Exactly solvable pieces for the spin-1 Heisenberg model on a modulated square lattice, J = (1/2, 1)

Spins 1 sit on an infinite square lattice with a periodic pattern of couplings. Its 2D cell has four sites (A, B1, B2, C), and B1(0,−1) is B1 shifted by (0,−1) cells. Each cell's eight bonds form two symmetry classes:
class 1, J₁ = 1/2: A–B1, A–B1(0,−1), A–B2, A–B2(1,0) (making a connected net)
class 2, J₂ = 1: B1–C, B1–C(1,0), B2–C, B2–C(0,−1) (making a connected net)
H = Σ J Sᵢ·Sⱼ counts each bond once, with ħ = 1. Bound the ground-state energy per site, e.

Decimal bounds are rounded outwards (lower ones down, upper ones up). Gaps and percentages come from the printed numbers.

Let cₖ be the mean of ⟨S·S⟩ over class k. The classes have 1 and 1 bonds per site, so e = (1/2)c₁ + c₂. An operator inequality on a small piece, averaged over its symmetry copies, constrains c₁ and c₂ in any state. Minimizing e under such constraints gives a lower bound. A piece's sites are numbered as listed, and a sum of spins shares its letter with its quantum number.

Single bonds allow −2 ≤ c₁, c₂ ≤ 1, so e ≥ −3, with the optimum c = (−2, −2).

Stars.
(a) On the four-arm star {A, B1, B2, B1(0,−1), B2(1,0)}, K = S₂+S₃+S₄+S₅ and T = S₁+K give S₁·K = (1/2)T(T+1) − (1/2)K(K+1) − 1, with minimum −5 at (K, T) = (4, 3) (next −4 at (3, 2), then −3 at (2, 1)). Its four bonds of class 1 give 4c₁ ≥ −5, which the last optimum's −8 violates.
(b) The four-arm star {C, B1, B2, B1(−1,0), B2(0,1)} has the levels of (a). Its four bonds of class 2 give 4c₂ ≥ −5, which the last optimum's −8 violates.
By (a) and (b), e = (1/8)(4c₁) + (1/4)(4c₂) ≥ −5/8 − 5/4 = −15/8, now at c = (−5/4, −5/4).

Complete multipartite pieces.
(c) On the square {A, C, B1, B2} (opposite corners first), K = S₁+S₂, L = S₃+S₄ and T = K+L give K·L = (1/2)T(T+1) − (1/2)L(L+1) − (1/2)K(K+1), with minimum −6 at (K, L, T) = (2, 2, 0) (next −5 at (2, 2, 1)). Its bonds 1–3, 1–4 (class 1) and 2–3, 2–4 (class 2) give 2c₁ + 2c₂ ≥ −6, which the last optimum's −5 satisfies.
They gain nothing, as c = (−5/4, −5/4) still satisfies the one inequality kept for these pieces.

Trial states give upper bounds.
Put B1 and B2 down and A and C up in every cell. Then 4 of 4 and 4 of 4 bonds are antiparallel, so c = (−1, −1) and e ≤ −3/2 = −1.5.
On each antiparallel bond, with i up and j down, now apply exp(−2iθ SˣᵢSʸⱼ), and write s = sin θ, u = cos θ. These gates commute, and a partner of spin S shortens a site's mean spin by u^(2S). Summing 2S over a site's partners gives m = 8. With g = uᵐ⁻¹, a gated bond's ⟨S·S⟩ is multiplied by gᵢgⱼ + s(gᵢ + gⱼ):
  c₁ = −u¹⁴ − 2su⁷
  c₂ = −u¹⁴ − 2su⁷
At s = 0.13, c ≈ (−1.1325, −1.1325) and e ≤ −1.6987.

Each row keeps the pieces above it, except in the last column. Gaps run from the exact fractions above to the −1.6987 of the gated state, relative to its magnitude.
pieces added | inequalities kept for these pieces (the strongest for each left side) | e ≥ | gap | e ≥ from these and single bonds
single bonds | 4 | −3.0000 | 77% | −3.0000
stars | 5 | −1.8750 | 10% | −1.8750
complete multipartite pieces | 1 | −1.8750 | 10% | −2.5000
The last column also rests on:
  for complete multipartite pieces, e = (1/2)c₂ + (1/4)(2c₁ + 2c₂) ≥ −1 − 3/2 = −5/2
Of the inequalities kept in all rows together, three aren't printed above, as no bound in the table needs them.

So −1.8750 ≤ e ≤ −1.6987. The gated state leaves slack 0.4700 in (a) and 0.4700 in (b). Multiplied by 1/8 and 1/4, that is 33% and 67% of the gap of 0.1763. With e ≤ −1.6987, the inequalities above force −1.250 ≤ c₁ ≤ −0.897; −1.250 ≤ c₂ ≤ −1.073. Separable pairs have c₂ ≥ −1, so there are entangled bonds in class 2.